Counting the bound states of the Gaussian shell of radius 2

In the continuum in three dimensions, H = −∇² + V(r) (ħ = 1, mass ½), with V(r) = −20e^(−(r − 2)²). For E = 0, −8 and −14, limit the number N(ℓ) of levels below E with angular momentum ℓ, and the total Σ(2ℓ + 1)N(ℓ).

Limits and their constants are rounded outwards to the digits shown (lower ones down, upper ones up), before being turned into whole counts. The tables' limits and the percentages come from the printed numbers.

In t = ln r, N(ℓ) counts the levels of −d²/dt² − q below −λ², where λ = ℓ + ½ and q = r²(E − V). At E = 0, q = 20r²e^(−(r − 2)²), which peaks at r ≈ 2.4. As q ≤ 98.2 ≤ 10.5², only ℓ ≤ 9 can count (Hardy). Each nodal interval needs its own share of ∫q₊^p dt, where q₊ = max(q, 0) (Bargmann for p = 1, otherwise Glaser–Martin–Grosse–Thirring):
∫q₊ dt ≈ 70.915, times 1/2, gives N ≤ 35.46/λ
∫q₊² dt ≈ 4762.6, times 3/16, gives N ≤ 893.0/λ³
∫q₊⁴ dt ≈ 3.1980×10⁷, times 945/8192, gives N ≤ 3690000/λ⁷
Solvable wells in t, with y ∝ r^b, give both limits. Morse's c + A(2y − y²) has ⌈(√A − √(λ² − c))/|b| − ½⌉ levels. Pöschl and Teller's c + Ay/(1 + y)² has ⌈(√(A + b²/4) − 2√(λ² − c))/b − ½⌉ levels. A negative count means none. Interval arithmetic proves:
(a) Aimed at ℓ = 6, y = r/2.4 allows q ≥ −387.87 + 480(2y − y²), so N ≥ ⌈21.408 − √(λ² + 387.87)⌉.
(b) Aimed at ℓ = 0, y = (r/2.6)³ allows q ≥ −2.98 + 91(2y − y²), so N ≥ ⌈2.679 − √(λ² + 2.98)/3⌉.
(c) Aimed at ℓ = 6, y = (r/2.4)⁶ allows q ≤ 21.23 + 320y/(1 + y)², so N ≤ ⌈2.524 − √(λ² − 21.23)/3⌉ for λ² > 21.23.
(d) Aimed at ℓ = 0, y = (r/2.4)⁴ allows q ≤ 0.02 + 400y/(1 + y)², so N ≤ ⌈4.525 − √(λ² − 0.02)/2⌉.
The table has the three integral limits that depend on λ, which are to be rounded down, and the lettered ones, which are to be rounded up. Then come the range that all the limits prove, and the true N from a validated node count.
ℓ | p=1 | p=2 | p=4 | (a) | (b) | (c) | (d) | proved | N
0 | 70.92 | 7150 | 473000000 | 1.70 | 2.07 | none | 4.29 | 3–5 | 3
1 | 23.7 | 265 | 216000 | 1.65 | 1.91 | none | 3.78 | 2–4 | 3
2 | 14.2 | 57.2 | 6050 | 1.55 | 1.66 | none | 3.28 | 2–4 | 3
3 | 10.2 | 20.9 | 574 | 1.40 | 1.37 | none | 2.78 | 2–3 | 2
4 | 7.88 | 9.80 | 98.8 | 1.20 | 1.07 | none | 2.28 | 2–3 | 2
5 | 6.45 | 5.37 | 24.3 | 0.96 | 0.75 | 1.53 | 1.78 | 1–2 | 2
6 | 5.46 | 3.26 | 7.53 | 0.66 | 0.43 | 0.996 | 1.28 | 1 | 1
7 | 4.73 | 2.12 | 2.77 | 0.33 | 0.11 | 0.56 | 0.78 | 1 | 1
8 | 4.18 | 1.46 | 1.16 | −0.05 | −0.22 | 0.15 | 0.28 | 0–1 | 1
9 | 3.74 | 1.05 | 0.53 | −0.46 | −0.54 | −0.24 | −0.22 | 0 | 0
The total, 126, is bracketed by 3 + 6 + 10 + 14 + 18 + 11 + 13 + 15 = 90 and 5 + 12 + 20 + 21 + 27 + 22 + 13 + 15 + 17 = 152. For ℓ ≤ 9, Bargmann alone allows 658, and all the integrals 483. Numerically, as λ rises from ½, N drops at λ ≈ 3.122, 5.961 and 8.662. These have Σλ ≈ 17.745 and Σλ³ ≈ 892.16, which are 50% and 99.9% of their Lieb–Thirring limits, 35.46 and 893.0.

At E = −8, q = 20r²e^(−(r − 2)²) − 8r², which peaks at r ≈ 2.3 and vanishes at 1.04 and 2.96. As q ≤ 54.62 ≤ 7.5², only ℓ ≤ 6 can count. The integrals are about 27.801, 1112.01 and 2379300, so N ≤ 13.91/λ, 208.6/λ³ and 274500/λ⁷.
(a) Aimed at ℓ = 4, y = (r/2.3)³ allows q ≥ −16.08 + 69(2y − y²), so N ≥ ⌈2.268874 − √(λ² + 16.08)/3⌉.
(b) Aimed at ℓ = 0, y = (r/2.3)^(5/2) allows q ≥ −24.56 + 73(2y − y²), so N ≥ ⌈2.917 − 2√(λ² + 24.56)/5⌉.
(c) Aimed at ℓ = 4, y = (r/2.2)⁸ allows q ≤ 10.91 + 188y/(1 + y)², so N ≤ ⌈1.286 − √(λ² − 10.91)/4⌉ for λ² > 10.91.
(d) Aimed at ℓ = 0, y = (r/2.1)⁸ allows q ≤ 0.03 + 348y/(1 + y)², so N ≤ ⌈1.885 − √(λ² − 0.03)/4⌉.
ℓ | p=1 | p=2 | p=4 | (a) | (b) | (c) | (d) | proved | N
0 | 27.9 | 1670 | 35200000 | 0.92 | 0.92 | none | 1.77 | 1–2 | 2
1 | 9.28 | 61.9 | 16100 | 0.84 | 0.84 | none | 1.52 | 1–2 | 1
2 | 5.57 | 13.4 | 450 | 0.69 | 0.69 | none | 1.27 | 1–2 | 1
3 | 3.98 | 4.87 | 42.7 | 0.49 | 0.49 | 0.997 | 1.02 | 1 | 1
4 | 3.10 | 2.29 | 7.35 | 0.25 | 0.23 | 0.53 | 0.77 | 1 | 1
5 | 2.53 | 1.26 | 1.81 | 0.000002 | −0.05 | 0.19 | 0.52 | 1 | 1
6 | 2.14 | 0.76 | 0.56 | −0.28 | −0.36 | −0.11 | 0.27 | 0 | 0
The total, 37, is bracketed by 1 + 3 + 5 + 7 + 9 + 11 = 36 and 2 + 6 + 10 + 7 + 9 + 11 = 45.

At E = −14, q = 20r²e^(−(r − 2)²) − 14r², which peaks at r ≈ 2.1 and vanishes at 1.40 and 2.60. As q ≤ 25.71 ≤ 5.5², only ℓ ≤ 4 can count. The integrals are about 9.2125, 180.44 and 87433, so N ≤ 4.607/λ, 33.84/λ³ and 10090/λ⁷.
(a) Aimed at ℓ = 0, y = (r/2.1)² allows q ≥ −60.81 + 83(2y − y²), so N ≥ ⌈4.055 − √(λ² + 60.81)/2⌉.
(b) Aimed at ℓ = 0, y = (r/2.1)⁸ allows q ≤ 108y/(1 + y)², so N ≤ ⌈0.892 − λ/4⌉.
ℓ | p=1 | p=2 | p=4 | (a) | (b) | proved | N
0 | 9.22 | 271 | 1300000 | 0.14 | 0.77 | 1 | 1
1 | 3.08 | 10.1 | 591 | 0.08 | 0.52 | 1 | 1
2 | 1.85 | 2.17 | 16.6 | −0.04 | 0.27 | 0–1 | 1
3 | 1.32 | 0.79 | 1.57 | −0.22 | 0.02 | 0 | 0
4 | 1.03 | 0.38 | 0.28 | −0.45 | −0.23 | 0 | 0
The total, 9, is bracketed by 1 + 3 = 4 and 1 + 3 + 5 = 9.